A Lovász matrix for ten Majorana fermions with six couplings

The γᵢ are Hermitian, with γᵢγⱼ + γⱼγᵢ = 2δᵢⱼ, and act on 32 states, of both fermion parities. A string is a Hermitian product such as iγ₁γ₂, and squares to 1. Enclose the lowest eigenvalue E₀ of
  (a) H = −iγ₆γ₉ − 2γ₁γ₃γ₇γ₈ + γ₂γ₃γ₄γ₅ − γ₃γ₄γ₆γ₁₀ − 2γ₃γ₄γ₇γ₈ + 2γ₅γ₇γ₈γ₉
  (b) H = −4iγ₆γ₉ + 2γ₁γ₃γ₇γ₈ + 2γ₂γ₃γ₄γ₅ + 4γ₃γ₄γ₆γ₁₀ + 3γ₃γ₄γ₇γ₈ + 4γ₅γ₇γ₈γ₉

Bounds are rounded outwards (lower ones down, upper ones up). Percentages come from the rounded numbers as printed.

(a) These terms anticommute:
  iγ₆γ₉ with γ₃γ₄γ₆γ₁₀, γ₅γ₇γ₈γ₉
  γ₁γ₃γ₇γ₈ with γ₂γ₃γ₄γ₅, γ₃γ₄γ₆γ₁₀, γ₃γ₄γ₇γ₈
  γ₂γ₃γ₄γ₅ with γ₅γ₇γ₈γ₉
On any set of mutually anticommuting strings P, Σ⟨P⟩² ≤ 1, because the operator Σ⟨P⟩P has the mean Σ⟨P⟩² and squares to that same number. These inequalities can be added with weights. The weighted sets
  8 × {γ₁γ₃γ₇γ₈, γ₃γ₄γ₇γ₈}
  5 × {γ₂γ₃γ₄γ₅, γ₅γ₇γ₈γ₉}
  3 × {iγ₆γ₉, γ₅γ₇γ₈γ₉}
  2 × {γ₁γ₃γ₇γ₈, γ₃γ₄γ₆γ₁₀}
  2 × {iγ₆γ₉, γ₃γ₄γ₆γ₁₀}
add up to 5⟨iγ₆γ₉⟩² + 10⟨γ₁γ₃γ₇γ₈⟩² + 5⟨γ₂γ₃γ₄γ₅⟩² + 4⟨γ₃γ₄γ₆γ₁₀⟩² + 8⟨γ₃γ₄γ₇γ₈⟩² + 8⟨γ₅γ₇γ₈γ₉⟩² ≤ 20. By Cauchy–Schwarz, with each squared coupling divided by its coefficient in that sum,
  ⟨H⟩² ≤ 20·(1/5 + 4/10 + 1/5 + 1/4 + 4/8 + 4/8) = 41,
so E₀ ≥ −√41 ≥ −6.4032.

The strings γ₃γ₄γ₆γ₁₀, iγ₆γ₉, γ₅γ₇γ₈γ₉, γ₂γ₃γ₄γ₅, γ₁γ₃γ₇γ₈ form an odd cycle in which only neighbours anticommute, so such sets need not be optimal. Write H = Σ hₖPₖ, in the order of H's terms. For a real symmetric N ⪰ 0, the operator Σ NₖₗPₖPₗ is a sum of squares, and the entries of anticommuting pairs drop out of it. With Nₖₗ = −3hₖhₗ for commuting pairs, take N =
  [7, −6, 3, 4, −6, −4]
  [−6, 10, 2, 1, 9, 12]
  [3, 2, 8, 3, 6, 7]
  [4, 1, 3, 12, −6, 6]
  [−6, 9, 6, −6, 19, 12]
  [−4, 12, 7, 6, 12, 19]
It is positive semidefinite, since
  xᵀNx = (1/7)(7x₁ − 6x₂ + 3x₃ + 4x₄ − 6x₅ − 4x₆)² + (1/238)(34x₂ + 32x₃ + 31x₄ + 27x₅ + 60x₆)² + (1/459)(11x₃ + 8x₄ + 30x₅ + 27x₆)² + (1/1566)(58x₃ − 83x₄ + 114x₅)² + (33/116)(2x₄ − x₅)² + (1/4)x₅².
All cross terms cancel in 3H² + Σ NₖₗPₖPₗ = 3·15 + 75. So H² ≤ 40 and E₀ ≥ −2√10 ≥ −6.3246.

For an upper bound, start from the uniform mixture with γ₃γ₄γ₇γ₈ = γ₃γ₄γ₆γ₁₀ = 1, γ₅γ₇γ₈γ₉ = −1. With c = cos θ and s = sin θ, U = exp(iθG/2) has U†PU = cP + i·sPG if P anticommutes with G. Apply U in turn for
  G = iγ₁γ₄, c₁ = 4/5, s₁ = 3/5
  G = γ₅γ₆γ₇γ₈, c₂ = 12/13, s₂ = −5/13
  G = iγ₂γ₃γ₄γ₇γ₈γ₉, c₃ = 24/25, s₃ = −7/25
Only products of the fixed strings have nonzero means in the starting state, so ⟨iγ₆γ₉⟩ = −s₂c₃ = 24/65, ⟨γ₁γ₃γ₇γ₈⟩ = s₁c₃ = 72/125, ⟨γ₂γ₃γ₄γ₅⟩ = c₂s₃ = −84/325, ⟨γ₃γ₄γ₆γ₁₀⟩ = c₁c₂ = 48/65, ⟨γ₃γ₄γ₇γ₈⟩ = c₁ = 4/5, ⟨γ₅γ₇γ₈γ₉⟩ = −c₂c₃ = −288/325. This gives ⟨H⟩ = −24/65 − 2·(72/125) − 84/325 − 48/65 − 2·(4/5) + 2·(−288/325) = −9572/1625 ≤ −5.8904.

Hence −6.3246 ≤ E₀ ≤ −5.8904, a gap of 7.4% of the trial energy's depth below the spectrum's mean (at 0). Numerically (uncertified) E₀ ≈ −6.0170, so the lower bound has 71% of the slack.

(b) The weighted sets
  2 × {γ₁γ₃γ₇γ₈, γ₃γ₄γ₇γ₈}
  2 × {γ₂γ₃γ₄γ₅, γ₅γ₇γ₈γ₉}
  1 × {iγ₆γ₉, γ₅γ₇γ₈γ₉}
  3 × {iγ₆γ₉, γ₃γ₄γ₆γ₁₀}
add up to 4⟨iγ₆γ₉⟩² + 2⟨γ₁γ₃γ₇γ₈⟩² + 2⟨γ₂γ₃γ₄γ₅⟩² + 3⟨γ₃γ₄γ₆γ₁₀⟩² + 2⟨γ₃γ₄γ₇γ₈⟩² + 3⟨γ₅γ₇γ₈γ₉⟩² ≤ 8. By Cauchy–Schwarz,
  ⟨H⟩² ≤ 8·(16/4 + 4/2 + 4/2 + 16/3 + 9/2 + 16/3) = 556/3,
so E₀ ≥ −13.6138.

With Nₖₗ = −2hₖhₗ for commuting pairs, take N =
  [32, 16, 16, −25, 24, 1]
  [16, 14, 1, −3, 20, −16]
  [16, 1, 25, −16, −12, 23]
  [−25, −3, −16, 54, −24, −32]
  [24, 20, −12, −24, 56, −24]
  [1, −16, 23, −32, −24, 52]
It is positive semidefinite, since
  xᵀNx = (1/14)(16x₁ + 14x₂ + x₃ − 3x₄ + 20x₅ − 16x₆)² + (1/672)(96x₁ + 104x₃ − 151x₄ + 8x₅ + 135x₆)² + (1/1272)(106x₃ + 91x₄ − 176x₅ + 39x₆)² + (1/133984)(−1129x₄ + 632x₅ + 561x₆)² + (1/151048)(717x₄ − 665x₆)² + (29/239)x₆².
All cross terms cancel in 2H² + Σ NₖₗPₖPₗ = 2·65 + 233. So H² ≤ 363/2 and E₀ ≥ −11√6/2 ≥ −13.4722.

For an upper bound, start from the uniform mixture with γ₃γ₄γ₇γ₈ = γ₅γ₇γ₈γ₉ = γ₃γ₄γ₆γ₁₀ = −1. Apply U in turn for
  G = γ₃γ₄γ₉γ₁₀, c₁ = 15/17, s₁ = 8/17
  G = iγ₁γ₄, c₂ = 24/25, s₂ = 7/25
  G = iγ₂γ₃γ₄γ₇γ₈γ₉, c₃ = 24/25, s₃ = −7/25
Then ⟨iγ₆γ₉⟩ = s₁c₃ = 192/425, ⟨γ₁γ₃γ₇γ₈⟩ = −s₂c₃ = −168/625, ⟨γ₂γ₃γ₄γ₅⟩ = c₁s₃ = −21/85, ⟨γ₃γ₄γ₆γ₁₀⟩ = −c₁c₂ = −72/85, ⟨γ₃γ₄γ₇γ₈⟩ = −c₂ = −24/25, ⟨γ₅γ₇γ₈γ₉⟩ = −c₁c₃ = −72/85. This gives ⟨H⟩ = −4·(192/425) + 2·(−168/625) + 2·(−21/85) + 4·(−72/85) + 3·(−24/25) + 4·(−72/85) ≤ −12.4952.

Hence −13.4722 ≤ E₀ ≤ −12.4952, a gap of 7.8% of the trial energy's depth below the spectrum's mean (at 0). Numerically E₀ ≈ −12.8343, so the lower bound has 65% of the slack.